# Decoupling the two spins with squares of Cholesky vectors: 4 electrons in 3 orbitals of Cr(CO)₆ with its C12–O13 bond stretched to 1.35 Å

Cr(CO)₆, octahedral at the metal, with its C12–O13 bond stretched from 1.15 to 1.35 Å. We keep 4 electrons in 3 localized RHF/6-31G orbitals, and freeze the other 104. Filled in the mean field: 1 = πy(C12–O13), 2 = dyz(Cr). Empty: 3 = πy*(C12–O13). The exchange integrals (pq|pq) listed below are rounded up, to keep the repulsion positive.

H = Σ h_pq E_pq + ½ Σ (pq|rs) (E_pq E_rs − δ_qr E_ps), where E_pq = a†_p↑ a_q↑ + a†_p↓ a_q↓. It is defined by these rounded integrals, in millihartree, with h_pq = h_qp and (pq|rs) = (qp|rs) = (rs|pq). Any others are zero.
h11 = −1555, h22 = −1243, h33 = −1188, h12 = 46, h13 = 56, h23 = 41
(11|11) = 630, (11|22) = 193, (11|33) = 433, (22|22) = 438, (22|33) = 298, (33|33) = 507
(12|12) = 9, (13|13) = 116, (23|23) = 62
(11|12) = −7, (11|13) = −134, (11|23) = −64, (22|12) = 14, (22|13) = 49, (22|23) = 70, (33|12) = −28, (33|13) = 34, (33|23) = −67
(12|13) = −16, (12|23) = 20, (13|23) = −8

Proved bounds are rounded outwards, and the gaps between them come from the printed numbers. Means, estimates and other approximate numbers below are rounded one at a time, so a list of them can miss its exact total in the last digit, and one that shows as zero may just be small. The bounds and gains that are used to compare choices come from unrounded coefficients, so a proof with rounded ones can differ from them. Choices that are combined are tuned again together, so their gains do not simply add.

The aim is to bound the lowest energy E of 4 electrons from below. Every level has a state with two electrons of each spin. One spin then has 3 states, against 9 for both together. So the plan is to pay for the repulsion between opposite spins with squares, and to solve what is left for each spin exactly.

## A trial state

H is small enough to diagonalize numerically, so we use the ground state and its energy to choose a short trial state, allowing up to seven configurations and 26 determinants in all. For an upper bound, mix these configurations, where |↑2↓⟩ means a†_1↑ a†_2↑ a†_2↓ a†_3↓ acting on the vacuum, and so on:
φ1 = |220⟩
φ2 = |022⟩
φ3 = |202⟩
φ4 = |↑2↓⟩ − |↓2↑⟩
The determinant |220⟩ has the energy −2·1555 − 2·1243 + 630 + 438 + 4·193 − 2·9 = −3774. By the Slater–Condon rules, the lower triangle of ⟨φi|H + 3774|φj⟩ is
φ1: 0
φ2: 116, 925
φ3: 62, 9, 925
φ4: 0, 336, −40, 886
Take ψ = 50 φ1 − 7 φ2 − 3 φ3 + 2 φ4. Then ⟨ψ|H + 3774|ψ⟩ = −51156 and ⟨ψ|ψ⟩ = 2566, so E ≤ −3774 − 51156/2566 ≤ −3793.9.

## The repulsion between the spins

For one spin, let δn1 be the occupation of orbital 1 less its value in φ1, let T12 = a†_1 a_2 + a†_2 a_1, and so on, and let X_pq be δn_p for p = q and T_pq for p < q. Then
H = −1454 + H↑ + H↓ + C, with C = Σ (pq|rs) X_pq↑ X_rs↓.
Here H↑ has all the terms that act only on up electrons, along with the mean field of the down electrons in φ1, and likewise H↓. Eliminate δn3, since the δn add up to zero, and factorize C by Cholesky's method, each time taking the largest remaining diagonal element among the T that excite φ1. With the vectors rounded, and their weights lowered to keep the rest positive,
C = 115 L1↑ L1↓ + 61 L2↑ L2↓ + C′
L1 = T13 − 1.45 δn1 + 0.13 δn2 − 0.14 T12 − 0.07 T23
L2 = T23 − 0.14 δn1 + 2.25 δn2 + 0.31 T12
Exact elimination shows that the matrix of C′ is positive too, so C′ is a sum of more such terms.

## The plain squares

The square (L↑ + L↓)² shows that L↑ L↓ ≥ −½ L↑² − ½ L↓². Using this for every term cancels the repulsion within each spin too, and leaves each spin the one-electron operator
F = −1249 − 286.5 δn1 − 235.5 δn2 − 68.5 δn3 + 60.5 T12 − 74 T13 + 59.5 T23
Its lowest eigenvalue, rounded down and checked in exact arithmetic, gives Onsager's bound, E ≥ −1454 − 2·1280.4 = −4014.8, which is about 220.9 below the upper bound. In φ1, each T_ia from a filled to an empty orbital has ⟨T_ia²⟩ = 1, so these squares have the mean Σ (ia|ia) = 116 + 62 = 178.

## Squares that nearly vanish

Let A be the anti-Hermitian partner of L, with a†_i a_a − a†_a a_i in place of each such T_ia, and no other terms. Then L + A annihilates φ1. For any w > 0 and any y,
w |L↑ + y A↑ + L↓/4w|² = ½ L↑ L↓ + w |L↑ + y A↑|² + L↓²/16w,
where |B|² = B†B, and the same square with the spins exchanged pays for the other half. The plain square has w = ¼ and y = 0. With y near 1, a larger w lowers φ1 less, but lowers the state that L excites more. Suppose that L has the weight K, and that the state excited by its first T lies Δ above φ1 in F. If nothing else mattered, the best values would be w = √(Δ² + K²)/4K and y = Δ/√(Δ² + K²), and would raise the bound by K + Δ − √(Δ² + K²).

That estimate takes each vector alone, and ignores all other states and terms. The last column is what each really adds to those above it, with every w and y tuned (computed, not proved).

| vector | K | Δ | estimated w | estimated gain | computed gain |
| --- | --- | --- | --- | --- | --- |
| L1 | 115 | 218 | 0.5 | 86.5 | 91.6 |
| L2 | 61 | 167 | 0.7 | 50.2 | 55.0 |

Treat L1 and L2, and keep the plain squares for the rest. Each spin is then left with the matrix F − Σ K (w |L + y A|² + L²/16w − ½ L²). Rounding can spoil the best w and y, so for a proof we tune them three times, with different safety margins, and keep the best rounded set.
Tuning gives (w, y) = (0.33, 1.04) for L1 and (w, y) = (0.35, 0.83) for L2. With one spin's occupations written in a row, the diagonal elements of its matrix are then about
110: −1194, 101: −1144, 011: −1158
Its lowest eigenvector has a weight of about 0.89 on the mean field, and its lowest eigenvalue is at least −1207.7. So E ≥ −1454 − 2·1207.7 = −3869.4.

The lower bound is at most 75.5 below the upper bound. Evaluating each nonnegative part in ψ shows where that slack lies.

| part | slack |
| --- | --- |
| the squares for L1 | 29.4 |
| the squares for L2 | 18.0 |
| the plain squares for the rest of C | 2.6 |
| each spin's matrix, above its lowest eigenvalue | 25.5 |

## Recentring

Each spin can now move away from the mean field without paying for the repulsion between the two spins' displacements. To make it pay, measure each X from a new centre x. Then
C = Σ (pq|rs) [(X↑ − x)_pq (X↓ − x)_rs + x_pq (X↑ + X↓ − x)_rs].
Treat the first term as before, with the same A, and give each spin its own linear term and half of the constant. The best centres are the means of the X in the lowest state, or mixture of states, that results.

In the present eigenvector, the largest means are about 0.11 for δn3, 0.38 for T13 and −0.49 for T23. A numerical search leads to the centres −0.06 for δn1, −0.04 for δn2, 0.1 for δn3, −0.11 for T12, 0.01 for T13 and −0.02 for T23.
Tuning gives (w, y) = (0.43, 0.89) for L1 and (w, y) = (0.4, 0.93) for L2. With one spin's occupations written in a row, the diagonal elements of its matrix are then about
110: −1191, 101: −1133, 011: −1148
Its lowest eigenvector has a weight of about 1.00 on the mean field, and its lowest eigenvalue is at least −1190.8. So E ≥ −1454 − 2·1190.8 = −3835.6.

The lower bound is at most 41.7 below the upper bound. Evaluating each nonnegative part in ψ shows where that slack lies.

| part | slack |
| --- | --- |
| the squares for L1 | 19.7 |
| the squares for L2 | 16.9 |
| the plain squares for the rest of C | 2.8 |
| each spin's matrix, above its lowest eigenvalue | 2.2 |
| rounding of the total and of the rows above | 0.1 |

## Result

So −3835.6 ≤ E ≤ −3793.9 is proved for this Hamiltonian. The window is 41.7 millihartree wide, against the 19.9 by which the upper bound lies below the mean-field determinant. Diagonalizing in floating point gives E ≈ −3794.2, which isn't part of the proof.

# The same method for one Cr–C π bond and one lone pair of Cr(CO)₆ with its C12–O13 bond stretched to 1.90 Å

Cr(CO)₆, octahedral at the metal, with its C12–O13 bond stretched from 1.15 to 1.90 Å. Bond lengths in Å: Cr–C12 1.89. We keep 4 electrons in 3 localized RHF/6-31G orbitals, and freeze the other 104. Filled in the mean field: 1 = p(O13), 2 = π(Cr–C12). Empty: 3 = π*(Cr–C12). The exchange integrals (pq|pq) listed below are rounded up, to keep the repulsion positive.

H = Σ h_pq E_pq + ½ Σ (pq|rs) (E_pq E_rs − δ_qr E_ps), where E_pq = a†_p↑ a_q↑ + a†_p↓ a_q↓. It is defined by these rounded integrals, in millihartree, with h_pq = h_qp and (pq|rs) = (qp|rs) = (rs|pq). Any others are zero.
h11 = −1506, h22 = −1152, h33 = −1016, h12 = −13, h13 = −52, h23 = 21
(11|11) = 745, (11|22) = 155, (11|33) = 262, (22|22) = 408, (22|33) = 331, (33|33) = 514
(12|12) = 2, (13|13) = 24, (23|23) = 85
(11|12) = 1, (11|13) = 91, (11|23) = −44, (22|12) = −7, (22|13) = −25, (22|23) = 64, (33|12) = 13, (33|13) = −36, (33|23) = −76
(12|13) = −2, (12|23) = −12, (13|23) = 6

The aim is to bound the lowest energy E of 4 electrons from below. Every level has a state with two electrons of each spin. One spin then has 3 states, against 9 for both together.

## A trial state

H is small enough to diagonalize numerically, so we use the ground state and its energy to choose a short trial state, allowing up to seven configurations and 26 determinants in all. For an upper bound, mix these configurations, where |2↑↓⟩ means a†_1↑ a†_1↓ a†_2↑ a†_3↓ acting on the vacuum, and so on:
φ1 = |220⟩
φ2 = |202⟩
φ3 = |2↑↓⟩ − |2↓↑⟩
The determinant |220⟩ has the energy −2·1506 − 2·1152 + 745 + 408 + 4·155 − 2·2 = −3547. By the Slater–Condon rules, the lower triangle of ⟨φi|H + 3547|φj⟩ is
φ1: 0
φ2: 85, 762
φ3: −2, −282, 672
Take ψ = 50 φ1 − 6 φ2 − 2 φ3. Then ⟨ψ|H + 3547|ψ⟩ = −27248 and ⟨ψ|ψ⟩ = 2544, so E ≤ −3547 − 27248/2544 ≤ −3557.7.

## The repulsion between the spins

For one spin, let δn1 be the occupation of orbital 1 less its value in φ1, let T12 = a†_1 a_2 + a†_2 a_1, and so on, and let X_pq be δn_p for p = q and T_pq for p < q. Then
H = −1463 + H↑ + H↓ + C, with C = Σ (pq|rs) X_pq↑ X_rs↓.
Eliminate δn3, since the δn add up to zero, and factorize C by Cholesky's method, each time taking the largest remaining diagonal element among the T that excite φ1. With the vectors rounded, and their weights lowered to keep the rest positive,
C = 84 L1↑ L1↓ + 23 L2↑ L2↓ + C′
L1 = T23 + 0.38 δn1 + 1.65 δn2 − 0.14 T12 + 0.07 T13
L2 = T13 + 5.29 δn1 + 0.06 δn2 − 0.05 T12 + 0.01 T23
Exact elimination shows that the matrix of C′ is positive too, so C′ is a sum of more such terms.

## The plain squares

The square (L↑ + L↓)² shows that L↑ L↓ ≥ −½ L↑² − ½ L↓². Using this for every term cancels the repulsion within each spin too, and leaves each spin the one-electron operator
F = −1096.5 − 91.5 δn1 − 273.5 δn2 − 141.5 δn3 − 25 T12 + 58.5 T13 + 68 T23
Its lowest eigenvalue, rounded down and checked in exact arithmetic, gives Onsager's bound, E ≥ −1463 − 2·1186.7 = −3836.4, which is about 278.7 below the upper bound. In φ1, each T_ia from a filled to an empty orbital has ⟨T_ia²⟩ = 1, so these squares have the mean Σ (ia|ia) = 24 + 85 = 109.

## Squares that nearly vanish

The last column is what each really adds to those above it, with every w and y tuned (computed, not proved).

| vector | K | Δ | estimated w | estimated gain | computed gain |
| --- | --- | --- | --- | --- | --- |
| L1 | 84 | 132 | 0.5 | 59.5 | 11.5 |
| L2 | 23 | −50 | no room | no room | 16.8 |

Treat L1 and L2, and keep the plain squares for the rest.
Tuning gives (w, y) = (0.27, 0.49) for L1 and (w, y) = (0.25, 0.81) for L2. With one spin's occupations written in a row, the diagonal elements of its matrix are then about
110: −1074, 101: −993, 011: −1160
Its lowest eigenvector has a weight of about 0.10 on the mean field, and its lowest eigenvalue is at least −1172.5. So E ≥ −1463 − 2·1172.5 = −3808.

The lower bound is at most 250.3 below the upper bound.

| part | slack |
| --- | --- |
| the squares for L1 | 44.1 |
| the squares for L2 | 11.7 |
| the plain squares for the rest of C | 2.4 |
| each spin's matrix, above its lowest eigenvalue | 192.2 |
| rounding of the total and of the rows above | −0.1 |

## Recentring

Each spin can now move away from the mean field without paying for the repulsion between the two spins' displacements. To make it pay, measure each X from a new centre x.

In the present eigenvector, the largest means are about −0.90 for δn1, 0.90 for δn3 and −0.61 for T13. A numerical search leads to the centres −0.07 for δn1, −0.05 for δn2, 0.12 for δn3, 0.1 for T12 and −0.07 for T13.
Tuning gives (w, y) = (0.44, 0.91) for L1 and (w, y) = (0.31, 1.04) for L2. With one spin's occupations written in a row, the diagonal elements of its matrix are then about
110: −1067, 101: −1050, 011: −1053
Its lowest eigenvector has a weight of about 0.91 on the mean field, and its lowest eigenvalue is at least −1066.7. So E ≥ −1463 − 2·1066.7 = −3596.4.

The lower bound is at most 38.7 below the upper bound.

| part | slack |
| --- | --- |
| the squares for L1 | 16.1 |
| the squares for L2 | 18.4 |
| the plain squares for the rest of C | 3.5 |
| each spin's matrix, above its lowest eigenvalue | 0.7 |

## Result

So −3596.4 ≤ E ≤ −3557.7 is proved for this Hamiltonian. The window is 38.7 millihartree wide, against the 10.7 by which the upper bound lies below the mean-field determinant. Diagonalizing in floating point gives E ≈ −3558.4, which isn't part of the proof.

# The same method for one Cr–C π bond and one lone pair of Cr(CO)₆ with its C12–O13 bond stretched to 2.25 Å

Cr(CO)₆, octahedral at the metal, with its C12–O13 bond stretched from 1.15 to 2.25 Å. Bond lengths in Å: Cr–C12 1.89. We keep 4 electrons in 3 localized RHF/6-31G orbitals, and freeze the other 104. Filled in the mean field: 1 = p(O13), 2 = π(Cr–C12). Empty: 3 = π*(Cr–C12). The exchange integrals (pq|pq) listed below are rounded up, to keep the repulsion positive.

H = Σ h_pq E_pq + ½ Σ (pq|rs) (E_pq E_rs − δ_qr E_ps), where E_pq = a†_p↑ a_q↑ + a†_p↓ a_q↓. It is defined by these rounded integrals, in millihartree, with h_pq = h_qp and (pq|rs) = (qp|rs) = (rs|pq). Any others are zero.
h11 = −1549, h22 = −1105, h33 = −920, h12 = −4, h13 = −26, h23 = 5
(11|11) = 784, (11|22) = 137, (11|33) = 212, (22|22) = 404, (22|33) = 329, (33|33) = 524
(12|12) = 1, (13|13) = 5, (23|23) = 83
(11|12) = −2, (11|13) = 41, (11|23) = −34, (22|12) = −3, (22|13) = −10, (22|23) = 63, (33|12) = 5, (33|13) = −16, (33|23) = −78
(12|23) = −4, (13|23) = 2

The aim is to bound the lowest energy E of 4 electrons from below. Every level has a state with two electrons of each spin. One spin then has 3 states, against 9 for both together.

## A trial state

H is small enough to diagonalize numerically, so we use the ground state and its energy to choose a short trial state, allowing up to seven configurations and 26 determinants in all. For an upper bound, mix these configurations, where |2↑↓⟩ means a†_1↑ a†_1↓ a†_2↑ a†_3↓ acting on the vacuum, and so on:
φ1 = |220⟩
φ2 = |202⟩
φ3 = |2↑↓⟩ − |2↓↑⟩
The determinant |220⟩ has the energy −2·1549 − 2·1105 + 784 + 404 + 4·137 − 2·1 = −3574. By the Slater–Condon rules, the lower triangle of ⟨φi|H + 3574|φj⟩ is
φ1: 0
φ2: 83, 782
φ3: 0, −282, 678
Take ψ = 50 φ1 − 6 φ2 − 2 φ3. Then ⟨ψ|H + 3574|ψ⟩ = −25704 and ⟨ψ|ψ⟩ = 2544, so E ≤ −3574 − 25704/2544 ≤ −3584.1.

## The repulsion between the spins

For one spin, let δn1 be the occupation of orbital 1 less its value in φ1, let T12 = a†_1 a_2 + a†_2 a_1, and so on, and let X_pq be δn_p for p = q and T_pq for p < q. Then
H = −1462 + H↑ + H↓ + C, with C = Σ (pq|rs) X_pq↑ X_rs↓.
Eliminate δn3, since the δn add up to zero, and factorize C by Cholesky's method, each time taking the largest remaining diagonal element among the T that excite φ1. With the vectors rounded, and their weights lowered to keep the rest positive,
C = 82 L1↑ L1↓ + 4 L2↑ L2↓ + C′
L1 = T23 + 0.53 δn1 + 1.7 δn2 − 0.05 T12 + 0.02 T13
L2 = T13 + 11.3 δn1 + 0.65 δn2 + 0.02 T12 + 0.07 T23
Exact elimination shows that the matrix of C′ is positive too, so C′ is a sum of more such terms.

## The plain squares

The square (L↑ + L↓)² shows that L↑ L↓ ≥ −½ L↑² − ½ L↓². Using this for every term cancels the repulsion within each spin too, and leaves each spin the one-electron operator
F = −1100 − 102 δn1 − 267 δn2 − 144 δn3 − 12.5 T12 + 25.5 T13 + 70.5 T23
Its lowest eigenvalue, rounded down and checked in exact arithmetic, gives Onsager's bound, E ≥ −1462 − 2·1157.3 = −3776.6, which is about 192.5 below the upper bound. In φ1, each T_ia from a filled to an empty orbital has ⟨T_ia²⟩ = 1, so these squares have the mean Σ (ia|ia) = 5 + 83 = 88.

## Squares that nearly vanish

The last column is what each really adds to those above it, with every w and y tuned (computed, not proved).

| vector | K | Δ | estimated w | estimated gain | computed gain |
| --- | --- | --- | --- | --- | --- |
| L1 | 82 | 123 | 0.5 | 57.2 | 11.5 |
| L2 | 4 | −42 | no room | no room | 6.5 |

Treat L1 and L2, and keep the plain squares for the rest.
Tuning gives (w, y) = (0.26, 0.62) for L1 and (w, y) = (0.25, 1.11) for L2. With one spin's occupations written in a row, the diagonal elements of its matrix are then about
110: −1081, 101: −1012, 011: −1145
Its lowest eigenvector has a weight of about 0.03 on the mean field, and its lowest eigenvalue is at least −1148.3. So E ≥ −1462 − 2·1148.3 = −3758.6.

The lower bound is at most 174.5 below the upper bound.

| part | slack |
| --- | --- |
| the squares for L1 | 39.2 |
| the squares for L2 | 2.1 |
| the plain squares for the rest of C | 2.7 |
| each spin's matrix, above its lowest eigenvalue | 130.5 |

## Recentring

Each spin can now move away from the mean field without paying for the repulsion between the two spins' displacements. To make it pay, measure each X from a new centre x.

In the present eigenvector, the largest means are about −0.97 for δn1, 0.97 for δn3 and −0.36 for T13. A numerical search leads to the centres −0.04 for δn1, −0.05 for δn2, 0.09 for δn3, 0.09 for T12, −0.09 for T13 and −0.02 for T23.
Tuning gives (w, y) = (0.46, 0.92) for L1 and (w, y) = (0.31, 1.45) for L2. With one spin's occupations written in a row, the diagonal elements of its matrix are then about
110: −1073, 101: −1064, 011: −1063
Its lowest eigenvector has a weight of about 0.96 on the mean field, and its lowest eigenvalue is at least −1073.3. So E ≥ −1462 − 2·1073.3 = −3608.6.

The lower bound is at most 24.5 below the upper bound.

| part | slack |
| --- | --- |
| the squares for L1 | 15.1 |
| the squares for L2 | 4.7 |
| the plain squares for the rest of C | 4.3 |
| each spin's matrix, above its lowest eigenvalue | 0.4 |

## Result

So −3608.6 ≤ E ≤ −3584.1 is proved for this Hamiltonian. The window is 24.5 millihartree wide, against the 10.1 by which the upper bound lies below the mean-field determinant. Diagonalizing in floating point gives E ≈ −3584.2, which isn't part of the proof.